Counting the levels of an attractive power law

In the continuum in three dimensions, H = −∇² + V(r) (ħ = 1, mass ½), with V(r) = −1/r^(3/2). For E = −0.0000009, −0.000005 and −0.00006, limit the number N(ℓ) of levels below E with angular momentum ℓ, and the total Σ(2ℓ + 1)N(ℓ).

Limits and their constants are rounded outwards to the digits shown (lower ones down, upper ones up), before being turned into whole counts; bounds on q may have an extra margin. The tables' limits and the percentages come from the printed numbers.

In t = ln r, N(ℓ) counts the levels of −d²/dt² − q below −λ², where λ = ℓ + ½ and q = r²(E − V). At E = −0.0000009, q = √r − 0.0000009r², which peaks at r ≈ 4300 and vanishes at 10700. As q ≤ 48.94 ≤ 7.5², only ℓ ≤ 6 can count (Hardy). Each nodal interval needs its own share of ∫q₊^p dt, where q₊ = max(q, 0) (Bargmann for p = 1, otherwise Glaser–Martin–Grosse–Thirring):
∫q₊ dt ≈ 155.362, times 1/2, gives N ≤ 77.69/λ
∫q₊² dt ≈ 4827.4, times 3/16, gives N ≤ 905.2/λ³
∫q₊⁴ dt ≈ 7682700, times 945/8192, gives N ≤ 886300/λ⁷
∫√q₊ dt ≈ 37.075, times 2/π, gives N ≤ 23.61, as V is monotonic (Calogero–Cohn)
Solvable wells in t, with y ∝ r^b, give both limits. Morse's c + A(2y − y²) has ⌈(√A − √(λ² − c))/|b| − ½⌉ levels. A negative count means none. Interval arithmetic proves:
(a) Aimed at ℓ = 0, y = r/4300 allows q ≥ −0.07 + 49(2y − y²), so N ≥ ⌈6.500 − √(λ² + 0.07)⌉.
(b) Aimed at ℓ = 4, y = (r/4300)^(3/4) allows q ≤ 7.31 + 42(2y − y²), so N ≤ ⌈8.141 − 4√(λ² − 7.31)/3⌉ for λ² > 7.31.
(c) Aimed at ℓ = 0, y = √(r/4300) allows q ≤ 49(2y − y²), so N ≤ ⌈13.500 − 2λ⌉.
The table has the three integral limits that depend on λ, which are to be rounded down, and the lettered ones, which are to be rounded up. Then come the range that all the limits prove, Calogero and Cohn's included, and the true N from a validated node count.
ℓ | p=1 | p=2 | p=4 | (a) | (b) | (c) | proved | N
0 | 155.4 | 7250 | 114000000 | 5.93 | none | 12.50 | 6–13 | 11
1 | 51.8 | 269 | 51900 | 4.97 | none | 10.50 | 5–11 | 9
2 | 31.1 | 57.94 | 1460 | 3.98 | none | 8.50 | 4–9 | 7
3 | 22.2 | 21.2 | 138 | 2.99 | 5.18 | 6.50 | 3–6 | 5
4 | 17.3 | 9.94 | 23.8 | 1.99 | 3.35 | 4.50 | 2–4 | 4
5 | 14.2 | 5.45 | 5.83 | 0.99 | 1.76 | 2.50 | 1–2 | 2
6 | 11.96 | 3.30 | 1.81 | −0.01 | 0.26 | 0.50 | 0–1 | 1
The total, 179, is bracketed by 6 + 15 + 20 + 21 + 18 + 11 = 91 and 13 + 33 + 45 + 42 + 36 + 22 + 13 = 204. For ℓ ≤ 6, Bargmann alone allows 1067, and all the integrals 503. Numerically, as λ rises from ½, N drops at λ ≈ 0.66, 1.18, 1.72, 2.27, 2.84, 3.42, 4.03, 4.65, 5.29, 5.96 and 6.64. These have Σλ ≈ 38.66 and Σλ³ ≈ 900.1, which are 50% and 99% of their Lieb–Thirring limits, 77.69 and 905.2.

At E = −0.000005, q = √r − 0.000005r², which peaks at r ≈ 1400 and vanishes at 3420. As q ≤ 27.64 ≤ 5.5², only ℓ ≤ 4 can count. The integrals are about 87.721, 1539.0, 780810 and 27.859, so N ≤ 43.87/λ, 288.6/λ³, 90072/λ⁷ and 17.74.
(a) Aimed at ℓ = 3, y = r/1400 allows q ≥ −0.4 + 28(2y − y²), so N ≥ ⌈4.791 − √(λ² + 0.4)⌉.
(b) Aimed at ℓ = 0, y = r/1500 allows q ≥ 27(2y − y²), so N ≥ ⌈4.696 − λ⌉.
(c) Aimed at ℓ = 3, y = (r/1400)^(3/4) allows q ≤ 4.14 + 24(2y − y²), so N ≤ ⌈6.032 − 4√(λ² − 4.14)/3⌉ for λ² > 4.14.
(d) Aimed at ℓ = 0, y = √(r/1200) allows q ≤ 28(2y − y²), so N ≤ ⌈10.084 − 2λ⌉.
ℓ | p=1 | p=2 | p=4 | (a) | (b) | (c) | (d) | proved | N
0 | 87.8 | 2310 | 11600000 | 3.98 | 4.19 | none | 9.09 | 5–10 | 8
1 | 29.3 | 85.6 | 5280 | 3.16 | 3.19 | none | 7.09 | 4–8 | 6
2 | 17.6 | 18.5 | 148 | 2.21 | 2.19 | 4.10 | 5.09 | 3–5 | 4
3 | 12.6 | 6.74 | 13.9996 | 1.23 | 1.19 | 2.24 | 3.09 | 2–3 | 3
4 | 9.75 | 3.17 | 2.42 | 0.24 | 0.19 | 0.69 | 1.09 | 1 | 1
The total, 76, is bracketed by 5 + 12 + 15 + 14 + 9 = 55 and 10 + 24 + 25 + 21 + 9 = 89.

At E = −0.00006, q = √r − 0.00006r², which peaks at r ≈ 260 and vanishes at 652. As q ≤ 12.07 ≤ 3.5², only ℓ ≤ 2 can count. The integrals are about 38.315, 293.62, 28421 and 18.412, so N ≤ 19.16/λ, 55.06/λ³, 3279/λ⁷ and 11.73.
(a) Aimed at ℓ = 0, y = r/260 allows q ≥ 12(2y − y²), so N ≥ ⌈2.964 − λ⌉.
(b) Aimed at ℓ = 2, y = (r/260)^(3/4) allows q ≤ 2.07 + 10(2y − y²), so N ≤ ⌈3.717 − 4√(λ² − 2.07)/3⌉ for λ² > 2.07.
(c) Aimed at ℓ = 0, y = (r/240)^(2/3) allows q ≤ 0.2 + 16(2y − y²), so N ≤ ⌈5.500 − 3√(λ² − 0.2)/2⌉.
ℓ | p=1 | p=2 | p=4 | (a) | (b) | (c) | proved | N
0 | 38.4 | 441 | 420000 | 2.46 | none | 5.17 | 3–6 | 5
1 | 12.8 | 16.4 | 192 | 1.46 | 3.16 | 3.36 | 2–4 | 3
2 | 7.67 | 3.53 | 5.38 | 0.46 | 0.991 | 1.82 | 1 | 1
The total, 19, is bracketed by 3 + 6 + 5 = 14 and 6 + 12 + 5 = 23.